Width of the first band of the optical superlattice 2 cos 4x + 1.5 cos 6x

An atom on the infinite line has H = −d²/dx² + V with V = 2 cos 4x + 1.5 cos 6x, of period π, in recoil units. Bound the width of band 1, counting the lowest as 1.

Bounds are rounded outwards (lower ones down, upper ones up). Percentages, and bounds on the width for this V, come from the printed numbers.

V is even, so by Floquet theory gap n lies between the levels aₙ and bₙ that grow out of cos nx and sin nx. Band 1 runs from a₀ to min(a₁, b₁), and bounding all three as below shows that these are a₀ and a₁. Subdividing the period proves V ≥ v = −2.84, against −3.5 from the amplitudes alone.

a₀ is the lowest level among 1, cos 2x, cos 4x, …, where
V × 1 = 2 cos 4x + 1.5 cos 6x
V cos 2x = cos 2x + 0.75 cos 4x + cos 6x + 0.75 cos 8x
V cos 4x = 1 + 0.75 cos 2x + cos 8x + 0.75 cos 10x
Twice the mean of f(H − E)g, for f and g up to cos 4x, is the matrix

  [−2E, 0, 2]
  [0, 5 − E, 0.75]
  [2, 0.75, 16 − E]

At E = −0.124 its pivots in Gaussian elimination (exact in sign) are 0.248, 5.12 and −0.115. As one is negative, min–max gives a₀ < −0.124. On the omitted waves H − E ≥ q² + v − E, where q ≥ 6 is the wave number. So the Schur complement is at least the matrix minus Σ uuᵀ/(q² + v − E), with u each wave's column of couplings. For the lower bound take E = −0.16:

omitted | u | denominator
cos 6x | (1.5, 1, 0) | 36 − 2.84 + 0.16 = 33.32
cos 8x | (0, 0.75, 1) | 64 − 2.84 + 0.16 = 61.32
cos 10x | (0, 0, 0.75) | 100 − 2.84 + 0.16 = 97.32

The entries that change are
(1, 1): 0.32 − 2.25/33.32 ≈ 0.252473
(1, 2): 0 − 1.5/33.32 ≈ −0.045018
(2, 2): 5.16 − 1/33.32 − 0.5625/61.32 ≈ 5.120815
(2, 3): 0.75 − 0.75/61.32 ≈ 0.737769
(3, 3): 16.16 − 1/61.32 − 0.5625/97.32 ≈ 16.137912

The pivots become 0.252, 5.11 and 0.0604. As none is negative, a₀ ≥ −0.16.

a₁ is the lowest level among cos x, cos 3x, cos 5x, …, where
V cos x = cos 3x + 1.75 cos 5x + 0.75 cos 7x
V cos 3x = cos x + 0.75 cos 3x + cos 7x + 0.75 cos 9x
V cos 5x = 1.75 cos x + cos 9x + 0.75 cos 11x
Up to cos 5x the matrix is

  [1 − E, 1, 1.75]
  [1, 9.75 − E, 0]
  [1.75, 0, 25 − E]

At E = 0.763 its pivots are 0.237, 4.77 and −0.121. As one is negative, a₁ < 0.763. For the lower bound take E = 0.753:

omitted | u | denominator
cos 7x | (0.75, 1, 0) | 49 − 2.84 − 0.753 = 45.407
cos 9x | (0, 0.75, 1) | 81 − 2.84 − 0.753 = 77.407
cos 11x | (0, 0, 0.75) | 121 − 2.84 − 0.753 = 117.407

The entries that change are
(1, 1): 0.247 − 0.5625/45.407 ≈ 0.234612
(1, 2): 1 − 0.75/45.407 ≈ 0.983483
(2, 2): 8.997 − 1/45.407 − 0.5625/77.407 ≈ 8.967710
(2, 3): 0 − 0.75/77.407 ≈ −0.009689
(3, 3): 24.247 − 1/77.407 − 0.5625/117.407 ≈ 24.229290

The pivots become 0.235, 4.84 and 0.0390. As none is negative, a₁ ≥ 0.753.

So 0.877 ≤ a₁ − a₀ ≤ 0.923. With other numbers of waves in each sector:

waves | a₀ | a₁ | uncertainty/width | time
1 | [−0.19, 0.01] | [0.66, 1.01] | 60% | 3 ms
2 | [−0.19, 0.01] | [0.73, 0.89] | 40% | 3 ms
3 | [−0.160, −0.124] | [0.7532, 0.7624] | 5.0% | 3 ms
4 | [−0.15687, −0.15667] | [0.75370, 0.75406] | 0.061% | 3 ms
5 | [−0.156857, −0.156759] | [0.753719, 0.753758] | 0.015% | 2 ms
6 | [−0.1568540, −0.1568508] | [0.75372038, 0.75372079] | 0.00040% | 2 ms

The width therefore lies in [0.91057118, 0.91057479], about 91% of the free value 1 − 0. Against a₁ ≈ 0.753720, the upper bound from three waves, 0.762383, is 0.008663 too high and the lower one, 0.753200, is 0.000520 too low. Using the smallest denominator throughout would leave it 0.000773 too low. Aronszajn's projection of V − v on the same waves leaves it 0.000428 too low.

A band's Wannier function is centred on x = 0 if its two edges have the same parity, and on π/2 otherwise (Kohn, Zak). Certified with up to 24 waves, and rounded outwards:

band | bottom | top | centre
1 | a₀ ≥ −0.157 | a₁ ≤ 0.754 | 0
2 | b₁ ≥ 0.845 | b₂ ≤ 2.917 | 0
3 | a₂ ≥ 4.912 | b₃ ≤ 8.359 | π/2

Changing one amplitude:

amplitude of cos 6x | width of band 1
−1.5 | [0.910, 0.911]
0 | [0.959, 0.960]
0.75 | [0.936, 0.937]
1.5 | [0.910, 0.911]
3 | [0.855, 0.856]
4.5 | [0.797, 0.798]